Effective mass along ∇x from the ground state's density, in a face-centred cubic lattice with space group F4̄3m

In the infinite continuum, H = −∇² + (∇²√ρ)/√ρ has ground state √ρ, where

ρ = 1 + 0.3 C₁ − 0.06 C₂ − 0.25 C₃
C₁ = cos x cos y cos z
C₂ = cos 2x + cos 2y + cos 2z
C₃ = sin 3x sin y sin z + cyclic

For small k along ∇x the lowest band is φ|k|². Bound φ = m/m*, which is also a mean-field condensate's superfluid fraction at this density. “+ cyclic” adds the two images, under x → y → z → x, of all the terms before it in its sum.

Bounds are rounded outwards (lower ones down, upper ones up). Percentages come from the printed numbers.

For periodic u, the state √ρ exp(iκ(x + u)) has energy κ²J, where J = ⟨ρ|∇(x + u)|²⟩ is a mean over the cell. The best u is exact to order κ², so φ = min J. Subdividing the cell proves 0.42 ≤ ρ ≤ 1.94, so φ ≥ 0.42. By Cauchy–Schwarz, any conserved current also gives a lower bound. A uniform one gives φ ≥ 1/⟨1/ρ⟩ ≥ 0.95, and straight streamlines (Leggett) the mean of each line's harmonic mean, φ ≥ 0.95. At fixed x, ρ averages to 1 − 0.06 cos 2x, so the best u(x) gives the harmonic mean of that, φ ≤ 0.999.

Any u has a residual r = ∇·ρ∇(x + u), and correcting it would lower J by exactly ⟨r (−∇·ρ∇)⁻¹ r⟩. Replacing ρ there by its extremes puts the minimum between J − R/0.42 and J − R/1.94, where R = ⟨r (−∇²)⁻¹ r⟩. These 31 waves are needed, with −∇²f = tf:

wave | t | mean square
f₁ = sin x cos y cos z | 3 | 1/8
f₂ = sin 2x | 4 | 1/2
f₃ = cos 3x sin y sin z | 11 | 1/8
f₄ = cos x sin 3y sin z + cos x sin y sin 3z | 11 | 1/4
f₅ = cos x sin y sin z | 3 | 1/8
f₆ = sin 2x cos 2y + sin 2x cos 2z | 8 | 1/2
f₇ = sin 2y sin 2z | 8 | 1/4
f₈ = sin 3x cos y cos z | 11 | 1/8
f₉ = sin x cos 3y cos z + sin x cos y cos 3z | 11 | 1/4
f₁₀ = cos 2x sin 2y sin 2z | 12 | 1/8
f₁₁ = sin 2x cos 2y cos 2z | 12 | 1/8
f₁₂ = sin 4x | 16 | 1/2
f₁₃ = cos 3x sin 3y sin z + cos 3x sin y sin 3z | 19 | 1/4
f₁₄ = cos x sin 3y sin 3z | 19 | 1/8
f₁₅ = sin 4x cos 2y + sin 4x cos 2z | 20 | 1/2
f₁₆ = sin 2x cos 4y + sin 2x cos 4z | 20 | 1/2
f₁₇ = sin 4y sin 2z + sin 2y sin 4z | 20 | 1/2
f₁₈ = cos 4x sin 2y sin 2z | 24 | 1/8
f₁₉ = sin 4x cos 2y cos 2z | 24 | 1/8
f₂₀ = cos 2x sin 4y sin 2z + cos 2x sin 2y sin 4z | 24 | 1/4
f₂₁ = sin 2x cos 4y cos 2z + sin 2x cos 2y cos 4z | 24 | 1/4
f₂₂ = cos 5x sin y sin z | 27 | 1/8
f₂₃ = cos x sin 5y sin z + cos x sin y sin 5z | 27 | 1/4
f₂₄ = sin 4x cos 4y + sin 4x cos 4z | 32 | 1/2
f₂₅ = sin 6x | 36 | 1/2
f₂₆ = sin 4x cos 4y cos 2z + sin 4x cos 2y cos 4z | 36 | 1/4
f₂₇ = sin 2x cos 4y cos 4z | 36 | 1/8
f₂₈ = sin 6x cos 2y + sin 6x cos 2z | 40 | 1/2
f₂₉ = sin 2x cos 6y + sin 2x cos 6z | 40 | 1/2
f₃₀ = sin 6x cos 2y cos 2z | 44 | 1/8
f₃₁ = sin 2x cos 6y cos 2z + sin 2x cos 2y cos 6z | 44 | 1/4

∇x·∇C₁ = −f₁, ∇x·∇C₂ = −2 f₂ and ∇x·∇C₃ = 3 f₃ + f₄. So u = 0 has r = −0.3 f₁ + 0.12 f₂ − 0.75 f₃ − 0.25 f₄ and R = 0.3²×(1/8)/3 + 0.12²×(1/2)/4 + 0.75²×(1/8)/11 + 0.25²×(1/4)/11 ≈ 0.01336, giving 0.968 ≤ φ ≤ 0.994. Next vary u in f₁, f₂, f₃ and f₄.

−∇·(C₁∇f₁) = (1/4) f₂ + (1/2) f₆ + (3/4) f₁₁
−∇·(C₂∇f₁) = (1/2) f₁ + (5/2) f₈ + (5/2) f₉
−∇·(C₃∇f₁) = −(1/4) f₁₀ + (3/4) f₁₇ − f₁₈ − f₂₀
−∇·(C₁∇f₂) = f₁ + 3 f₈
−∇·(C₂∇f₂) = 4 f₆ + 4 f₁₂
−∇·(C₃∇f₂) = f₄ − f₅ − 3 f₁₃ − 5 f₂₂
−∇·(C₁∇f₃) = (5/4) f₁₀ + 2 f₁₈
−∇·(C₂∇f₃) = −9 f₃ + (5/2) f₅ + (13/2) f₁₃ + (17/2) f₂₂
−∇·(C₃∇f₃) = −(1/2) f₆ + (3/2) f₁₁ + (5/4) f₁₅ + (5/4) f₁₆ − 3 f₁₉ − (3/2) f₂₁ − 2 f₂₄ + (9/4) f₂₅ + (9/4) f₂₆ − (5/2) f₂₈ + (11/4) f₃₀
−∇·(C₁∇f₄) = 2 f₇ + (5/2) f₁₀ + (7/4) f₁₇ + 2 f₂₀
−∇·(C₂∇f₄) = 5 f₅ + (13/2) f₁₃ + 13 f₁₄ + (17/2) f₂₃
−∇·(C₃∇f₄) = (1/2) f₂ + (5/4) f₁₅ − (5/4) f₁₆ − 3 f₁₉ − (3/2) f₂₁ − 2 f₂₄ + (9/4) f₂₆ + (9/2) f₂₇ − (5/2) f₂₉ + (11/4) f₃₁

With coefficients c₁, c₂, c₃ and c₄, J = 1 + 0.075 c₁ − 0.12 c₂ + 0.1875 c₃ + 0.125 c₄ + 0.37125 c₁² + 0.075 c₁c₂ + 2 c₂² − 0.125 c₂c₄ + 1.4425 c₃² + 2.75 c₄². Near its minimum, u = −0.1 f₁ + 0.03 f₂ − 0.06 f₃ − 0.02 f₄ has J ≈ 0.986806 and
r = −0.012 f₁ + 0.005 f₂ − 0.0576 f₃ − 0.0225 f₄ − 0.0225 f₅ + 0.0297 f₆ + 0.012 f₇ − 0.042 f₈ − 0.015 f₉ + 0.04375 f₁₀ + 0.0072 f₁₂ − 0.0537 f₁₃ − 0.0156 f₁₄ − 0.025 f₁₅ − 0.0125 f₁₆ − 0.00825 f₁₇ + 0.061 f₁₈ + 0.06 f₁₉ + 0.037 f₂₀ + 0.03 f₂₁ − 0.0681 f₂₂ − 0.0102 f₂₃ + 0.04 f₂₄ − 0.03375 f₂₅ − 0.045 f₂₆ − 0.0225 f₂₇ + 0.0375 f₂₈ + 0.0125 f₂₉ − 0.04125 f₃₀ − 0.01375 f₃₁.
Then R ≈ 0.000413 (its largest parts being 13% from f₆, 9.2% from f₁₃ and 9.1% from f₃), so 0.98582 ≤ φ ≤ 0.98660. The best u has the symmetry of ∇x·∇ρ, and all such waves up to a cutoff give:

symmetrized waves in u | J ≤ | φ ≥ | φ ≤ | width/(1 − φ) | time
9 with t ≤ 11 | 0.98663 | 0.98595 | 0.98648 | 3.9% | 1 ms
23 with t ≤ 24 | 0.98646 | 0.98617 | 0.98640 | 1.7% | 1 ms
53 with t ≤ 44 | 0.986345 | 0.986328 | 0.986342 | 0.10% | 2 ms
125 with t ≤ 83 | 0.98633826 | 0.98633762 | 0.98633813 | 0.0037% | 3 ms
277 with t ≤ 147 | 0.98633797 | 0.98633794 | 0.98633797 | 0.00022% | 8 ms

So 1.01385126 ≤ m*/m ≤ 1.01385130. Second order in ρ − 1 gives 1 − 0.01336, which is provably too high, by about 2.2% of 1 − φ.

Changing the modulation gives:

ρ | second order | certified φ
1 + 0.15 C₁ − 0.03 C₂ − 0.125 C₃ | 0.9967 | [0.9966, 0.9967]
1 − 0.06 C₂ − 0.25 C₃ | 0.9904 | [0.9905, 0.9906]
1 + 0.3 C₁ − 0.25 C₃ | 0.9884 | [0.9881, 0.9882]
1 + 0.3 C₁ − 0.06 C₂ | 0.9945 | [0.9940, 0.9941]